Searching for the best lower bound from a fixed number of operators: the π electrons of the molecule C[SiH2]OC(N)=O with its N–H13 bond stretched to 1.15 Å

The molecule C₂H₇NO₂Si (SMILES C[SiH2]OC(N)=O, with its heavy atoms numbered from the left), with its N–H13 bond stretched from 1.00 to 1.15 Å. Bond lengths in Å: C4–O6 1.20. We keep 6 electrons in 4 atom-centred combinations of RHF/6-31G orbitals, and freeze the other 50. They are 1 = p(O3), 2 = p(C4), 3 = p(N), 4 = p(O6).

Let a_p and b_p remove an up and a down electron from orbital p, and E_pq = a_p†a_q + b_p†b_q. Then H = Σ h_pq E_pq + ½ Σ (pq|rs) (E_pq E_rs − δ_qr E_ps) is defined by these rounded integrals, with h_pq = h_qp and (pq|rs) = (qp|rs) = (rs|pq). Any others are set to zero. That can drop small repulsion integrals, apart from their mean field, which we add to h. With that and the rounding, this H is only a model of the active space. Energies are in millihartree.
h11 = −2232, h22 = −2142, h33 = −2001, h44 = −2033, h12 = −116, h14 = 4, h23 = −114, h24 = −154, h34 = 3
(11|11) = 769, (11|22) = 344, (11|33) = 222, (11|44) = 224, (22|22) = 670, (22|33) = 337, (22|44) = 373, (33|33) = 681, (33|44) = 221, (44|44) = 807
(12|12) = 4, (23|23) = 4, (24|24) = 5
(11|12) = −9, (11|13) = 4, (11|14) = 8, (11|23) = −4, (11|24) = −5, (22|12) = −6, (22|23) = −9, (22|24) = −6, (33|12) = −3, (33|13) = 5, (33|23) = −6, (33|24) = −5, (33|34) = 9, (44|12) = −5, (44|14) = 8, (44|23) = −7, (44|24) = −12, (44|34) = 8

E₀ is the lowest energy of this finite-basis H for 6 electrons with total spin 0. ⟨H⟩ is linear in the moments γ_pq = ⟨E_pq⟩ and Γ(pq|rs) = ⟨E_pq E_rs⟩ − δ_qr γ_ps, the spin-free one- and two-electron reduced density matrices (RDMs). As H is real, we can take the state to be real, with γ_pq = γ_qp and Γ(pq|rs) = Γ(rs|pq) = Γ(qp|sr). Minimizing ⟨H⟩ over all values of the moments that meet a chosen set of necessary conditions is a semidefinite program, and gives a lower bound (the variational 2-RDM method, or bootstrap).

Our operators are the excitations E_pq, the triplet excitations M_pq = √6 b_p†a_q, the singlet pairs S_pq = b_q a_p + b_p a_q, the triplet pairs T_pq = √6 a_q a_p, the hole pairs S† and T†, and c_p = √2 a_p and c†. The square roots only clear fractions. Averaging a state over all directions of its spin leaves γ and Γ unchanged, so we always do so, for trial states too. Then γ and Γ determine the averages of our operators' products. Normal ordering gives
⟨M_pq†M_rs⟩ = 3δ_pr γ_qs − Γ(qp|rs) − 2Γ(qs|rp)
⟨S_pq†S_rs⟩ = Γ(pr|qs) + Γ(ps|qr)
⟨T_pq†T_rs⟩ = Γ(pr|qs) − Γ(ps|qr)
For holes, add 2δ_pq w_rs + 2δ_rs w_pq − δ_ps w_rq − δ_rq w_ps to each Γ(pq|rs), where w = δ − γ.

The N-representability conditions that we impose are:
- Sum rules, two for the number of electrons and one for the total spin: R = Σ γ_pp − 6, R_pq = Σ_r Γ(pq|rr) − 5γ_pq and V_pq = Σ_r Γ(pr|rq) + γ_pq are zero.
- Box bounds: 0 ≤ γ_pp ≤ 2, 0 ≤ Γ(pp|qq) ≤ 4, and any other γ is within ±1 and Γ within ±2.
- ⟨A†A⟩ ≥ 0 for each single operator A above.
- The square O†O has ⟨O†O⟩ ≥ 0 for every real combination O of the operators in a chosen basis, so that their moment matrix ⟨A†B⟩ is positive semidefinite. It has a block for each type of operator, and the constant 1 counts as type E. Complete blocks give the P (S, T), Q (S†, T†) and G (E, M) conditions. With only two holes, Q alone would already be exact.

This H is small enough to diagonalize, so we do that first. To make a trial state, we take the main kets of the exact lowest state, and optimize and round their amplitudes. This trial state, which we don't normalize, gives an upper bound. In its kets, pq creates the singlet pair a_p†b_q† + a_q†b_p†, and pp creates a_p†b_p†.
ψ = 200|11 33 44⟩ + 152|11 24 33⟩ + 90|11 23 44⟩ + 67|12 33 44⟩ − 61|11 22 34⟩ + 52|11 22 33⟩ − 46|14 22 33⟩ − 26|13 22 44⟩ + 21|11 22 44⟩ + 12|22 33 44⟩
Its energy is U ≈ −8109.407, and its correlation energy, counted from the determinant of its most occupied natural orbitals, is 20. The orbitals hold 1.88, 0.81, 1.80 and 1.50 electrons, each rounded separately. By the gap we mean U minus the lower bound, and by a gain or loss a rise or fall of the lower bound. We also solve with complete blocks beforehand, and use that bound and E₀ to judge our progress and decide when to stop.

We start with these operators in the basis:
Complete blocks: S
The bound is then −8535.

We may add 10 operators, and want the smallest gap. We first choose them greedily. At each step we look for single operators or small groups that would rule out the current minimizer, and shortlist them, mainly by cheap estimates that use ψ. We try each candidate by solving again, and keep the one that raises the bound most per operator. Those that we show or work through are picked afterwards: the winner, and a sample that favours large gains and violations. Choices are made before rounding, and ties or very near ties are broken arbitrarily. Gains, losses and computed bounds follow from the rounded gaps, so a very small gain or loss shows as zero. Moments, matrix entries, weights and other diagnostics are each rounded from unrounded values, so they can disagree in the last digits, or show as zero when small. Numbers are computed in floating point unless they are called proved. Proved bounds are rounded outwards, and the windows between them come from the printed numbers, as do percentages. By the minimizer we mean the optimal moments, taken near their analytic centre if they aren't unique.

The dual solution is a certificate: it writes ⟨H⟩ as the bound plus nonnegative terms, such as weighted squares. A term's slack is its value in ψ, so the slacks add up to the gap and show where the bound, or ψ, falls short. In a tight certificate, an operator's square can therefore have a large weight only if the operator nearly annihilates ψ. A certificate's split into squares isn't unique, so squares that we quote in different places can come from different splits. In tables, O combines the new operators, and perhaps some already in the basis, so that its square has a negative average at the minimizer.

Step 1. The gap is 426. We try 22 candidates, and show 8.
Terms with most slack, taking at most one from each block: 194(1 − γ12) has 123; 111(1 − γ23) has 57; 30(2 − Γ(23|44)) has 36.
The off-diagonal moments that lower the minimizer's energy most, relative to ψ, are γ12 = 1 (0.37 in ψ; coefficient −232 in ⟨H⟩, counting every term with this moment), γ23 = 1 (0.48 in ψ; coefficient −228 in ⟨H⟩) and γ24 = 1 (0.73 in ψ; coefficient −308 in ⟨H⟩).
add | O | ⟨O†O⟩ | in ψ | gain
1, E12 | E12 − 0.6 | −0.84 | 0.10 | 94
M13, M23, M31 | M13 + 0.9 M31 + 0.5 M23 | −12 | 0.6 | 29
M13, M31 | M13 + 0.9 M31 | −8.2 | 0.76 | 2
M14, M24 | M14 + 0.9 M24 | −5.7 | 0.85 | 63
c1†, c2†, c3†, c4† | c2† + 0.9 c1† + 0.9 c3† + 0.9 c4† | −6.4 | 0.10 | 348
c1†, c2†, c4† | c1† + 0.8 c2† + 0.7 c4† | −2.9 | 0.03 | 197
c2†, c3† | c3† + 0.8 c2† | −0.77 | 0.19 | 81
c2†, c3†, c4† | c3† + 0.9 c2† + 0.8 c4† | −3.2 | 0.04 | 173
We keep c1†, c2†, c3† and c4†. The operator c2† + 3.2 c1† puts an electron into the combination of orbitals φ2 + 3.2φ1 (where φ_p is orbital p), which already holds 2.00 electrons. So its square averages to only 0.017 in ψ, against 1.2 for c2† alone. The new certificate has c2† in the square of c2† + 0.88 c1† + 0.68 c3† + 0.56 c4†, with weight 93, and its cross terms with c2† supply −163 of the coefficient −232 of γ12 in ⟨H⟩.

If a square averages to −v at the minimizer, forcing it up to zero should raise the bound by about kv²/2, where k is its stiffness. A new operator often gains more than that, since it allows other squares too. One extra solve gives the stiffness of every square: 1/k = gᵀ(∇²Φ)⁻¹g, where g is the gradient of that average with respect to the independent moments, and Φ = −μ Σ log det is the interior-point solver's barrier, summed over the blocks and scalar inequalities, at the central path's point with μ = gap/200. These estimates can be a poor guide, so we leave them out at steps where box bounds account for much of the gap.

Step 2. The gap is 78.3. We try 22 candidates, and show 9.
Terms with most slack: the square of S23 − 0.89 S34 + 0.65 S44 − 0.54 S22 + … with weight 9.5 has 16; the square of S44† with weight 126 has 11.
(a) The minimizer has Γ(12|31) = 1.03 (−0.51 in ψ; coefficient 0 in ⟨H⟩), γ11 = 1.88, γ22 = 0.94, Γ(11|11) = 1.77, Γ(11|23) = 0.20, Γ(22|33) = 1.59 and Γ(23|32) = −0.64. For O = M11 + M32,
⟨O†O⟩ = [3γ11 − 3Γ(11|11)] + [3γ22 − 2Γ(22|33) − Γ(23|32)] − 2[Γ(11|23) + 2Γ(12|31)] = 0.33 + 0.28 − 4.52 = −3.91, against 0.73 in ψ.
Adding M11 and M32 would give the enlarged matrix the lowest eigenvalue −1.9, whose eigenvector's square has stiffness 15, which suggests a gain of 27. They gain 10.5.
(b) The minimizer has Γ(14|33) = 0.41 (−0.44 in ψ; coefficient 0 in ⟨H⟩) and Γ(13|34) = 1.05 (0.26 in ψ; coefficient 0 in ⟨H⟩). For A = S13† and B = S34†,
⟨A†A⟩ = 2 − γ11 − γ33 + Γ(11|33) + Γ(13|31) = 0
⟨A†B⟩ = −γ14 + Γ(13|34) + Γ(14|33) = 1.73, ⟨B†B⟩ = 2 − γ33 − γ44 + Γ(33|44) + Γ(34|43) = 0.19
So O = A − 0.9B has ⟨O†O⟩ = −3.0, against 0.03 in ψ.
Adding S13† and S34† would give eigenvalue −1.6 and stiffness 85, so we expect 109, except that a gain can't exceed the gap. They gain 15.4.
Gains from other candidates: E23, E32 and E44 → 9.7; M11, M13 and M31 → 5.1; M13 and M31 → 3.1; S13† and S14† → 12.6; S14† and S34† → 8.1; T14† and T24† → 5.0; T24† and T34† → 6.4.
We keep S13† and S34†. The operator S34† − 2.1 S13† puts an electron into the combination of orbitals φ4 − 2.1φ1, which already holds 1.99 electrons. So its square averages to only 0.0013 in ψ, against 0.12 for S34† alone. The new certificate has S34† in the square of S13† − 0.14 S34†, with weight 34.

Steps 3 to 6, showing only what we keep:
step | gap | add | O | ⟨O†O⟩ | in ψ | gain
3 | 62.9 | S14† | S13† − S14† | −2.3 | 0.01 | 4.6
4 | 58.3 | S44† | S44† − 0.9 S34† | −1.2 | <0.01 | 10.3
5 | 48.0 | S24† | S34† + 0.9 S44† + 0.6 S24† | −0.45 | 0.009 | 16.2
6 | 31.8 | S22† | S22† − 0.9 S14† + 0.7 S24† | −0.39 | 0.085 | 5.3

With 10 operators added, the bound is −8135.93 and the gap is 26.52.

Later choices can make earlier ones redundant, so we next try swaps. We take out each of the added operators in turn, try up to 20 likely others in its place, and list the best of them. For up to seven rounds we make the best swap, unless it gains very little. After the first round, a table may show only the best swap and a random sample of the others.

Swap 1. The gap is 26.52.
Terms with most slack: 6.0(2 − Γ(23|44)) has 7; 4.0(2 − Γ(12|44)) has 5.
Off the diagonal, the energy is lowered most by Γ(23|44) = 2 (0.82 in ψ; coefficient −14 in ⟨H⟩), Γ(12|44) = 2 (0.63 in ψ; coefficient −10 in ⟨H⟩), Γ(13|33) = −0.69 (−0.14 in ψ; coefficient 10 in ⟨H⟩) and Γ(11|14) = −0.44 (−0.22 in ψ; coefficient 16 in ⟨H⟩).
take out | gap without it | put in | gap then
S13† | 41.4 | S11† | 28.95
S14† | 37.1 | S23† | 28.09
S22† | 31.8 | S33† | 26.91
S24† | 45.5 | S33† | 37.5
S34† | 42.2 | S12† | 27.76
S44† | 49.6 | S23† | 45.5
c1† | 188.1 | S12† | 56.3
c2† | 228.9 | S12† | 160.9
c3† | 155.5 | S23† | 57.8
c4† | 41.5 | S33† | 29.65
These swaps would gain very little, if anything, so we stop.

A greedy search favours the blocks that it has already opened. So for each block that lacks more than 4 operators at the start, we also try filling it first, and using the others only once it stops gaining. In both stages we undo any last steps that gain little per operator. These are the operators picked, with the gap after each:
Block E first: the constant and E12 → 332; E32 → 279.5; E22 → 211.4; E42 → 137.9; E13 → 116.9; E14 → 97.8; E33 → 78.3; E23 → 55.0; E24 → 39.3.
Block M first: M14 and M24 → 363; M34 → 305; M21, M41 and M44 → 230.8; M42 → 172.8; M43 → 117.2; M12 → 61.3; M11 → 27.49.
Block S† first: S22† and S23† → 366; S33† → 301; S12† → 227.1; S11†, S24† and S44† → 86.4; S14† → 52.1; S13† → 16.80; S34† → 12.65.
Block T first: T23, T24 and T34 → 369; T14 → 363; T13 → 312; T12 → 294.6; T12†, T23† and T24† → 123.5; T34† → 89.9.
Block T† first: we find no operator or small group in it that is worth adding.
We also try a beam search, with a tighter shortlist. It extends each basis by only its most promising candidates, and keeps the best four such bases of each size, counting those with equal gaps as one. It ends with the same operators as the greedy search.

We can also work downwards, by completing blocks and then repeatedly dropping the new operators that the certificate needs least, until few enough are left:
blocks completed | new operators | gap with them all | left after pruning | gap
E | 17 | 7.27 | 1, E12, E14, E22, E23, E24, E32, E33, E42, E44 | 48.7
M | 16 | 6.43 | M14, M23, M24, M32, M33, M34, M41, M42, M43, M44 | 33.4
all | 63 | 0.008 | M34, S11†, S12†, S13†, S14†, S22†, S23†, S24†, S33†, S44† | 16.80

The best choice that we kept is S11†, S12†, S13†, S14†, S22†, S23†, S24†, S33†, S34† and S44†, with a gap of 12.65 against the greedy 26.52. It has 6 operators in common with the greedy choice.

Completing every block, which gives all of P, Q and G, would leave a gap of 0.008. Adding the T1 and T2 conditions as well, ⟨O†O + OO†⟩ ≥ 0 for every cubic O, would leave 0.008.

For a proof in whole numbers, we take the conditions that we chose, and leave out operators or split blocks wherever that loses little. We then search for whole numbers near their sum-of-squares certificate for 4⟨H⟩, by lattice reduction and simulated annealing, having found nothing good enough for 2⟨H⟩. Each Gram matrix Z below is given by its lower triangle. It is positive semidefinite, since in Gaussian elimination every pivot is positive, and so Σ Z_AB ⟨A†B⟩ ≥ 0.

S13†: 1888
S11†: −10 1614
S14†: −40 −24 1554
S12†: 282 268 374 1366
S34†: −40 0 −18 −1 1302
S33†: −8 0 0 0 −22 1280
S23†: 280 0 0 −18 374 278 1106
S44†: 0 0 −24 0 −24 0 0 1068
S24†: 0 0 280 −40 282 0 −40 360 842
S22†: 0 4 0 274 0 4 272 5 372 495
Pivots: 1888, 1614, 1553, 1184, 1301, 1280, 886, 1067, 570, 0.01

Single squares, with |O|² = O†O: 8|T34†|² + 66|T13†|²
Sum rules: 330 R − 649 R11 − 584 R12 + 36 R13 + 80 R14 + 659 R22 − 596 R23 − 788 R24 − 417 R33 + 80 R34 − 9 R44 − 1041 V11 − 560 V12 + 36 V13 + 80 V14 − 309 V22 − 564 V23 − 748 V24 − 781 V33 + 80 V34 − 513 V44
Subtract the averages of all these from 4⟨H⟩. For example, these coefficients of 4⟨H⟩ split as follows:
γ12: −928 = −3288 (S†) + 2360 (sum rules)
γ23: −912 = −3328 (S†) + 2416 (sum rules)
γ24: −1232 = −4424 (S†) + 3192 (sum rules)
Γ(11|12): −72 = 1072 (S†) − 1144 (sum rules)
Γ(11|23): −32 = 564 (S†) − 596 (sum rules)
Γ(11|24): −40 = 748 (S†) − 788 (sum rules)
Γ(23|44): −56 = 564 (S†) − 596 (sum rules) − 24 (remainder)
Γ(24|33): −40 = 748 (S†) − 788 (sum rules)
Γ(24|44): −96 = 1440 (S†) − 1536 (sum rules)
The remainder is −32408 − 16Γ(12|44) + 2Γ(13|24) + 2Γ(14|23) − 24Γ(23|44), which by the box bounds is at least −32496.
So E₀ ≥ −32496/4. The computed bound was −8122.06, so this shorter proof gives up 1.94.

With the trial state, we have proved −8124.00 ≤ E₀ ≤ −8109.40, a window of 14.60, or 73% of ψ's correlation energy. Our earlier diagonalization gave E₀ ≈ −8109.41, so the lower bound is off by 14.59 and the upper by 0.01.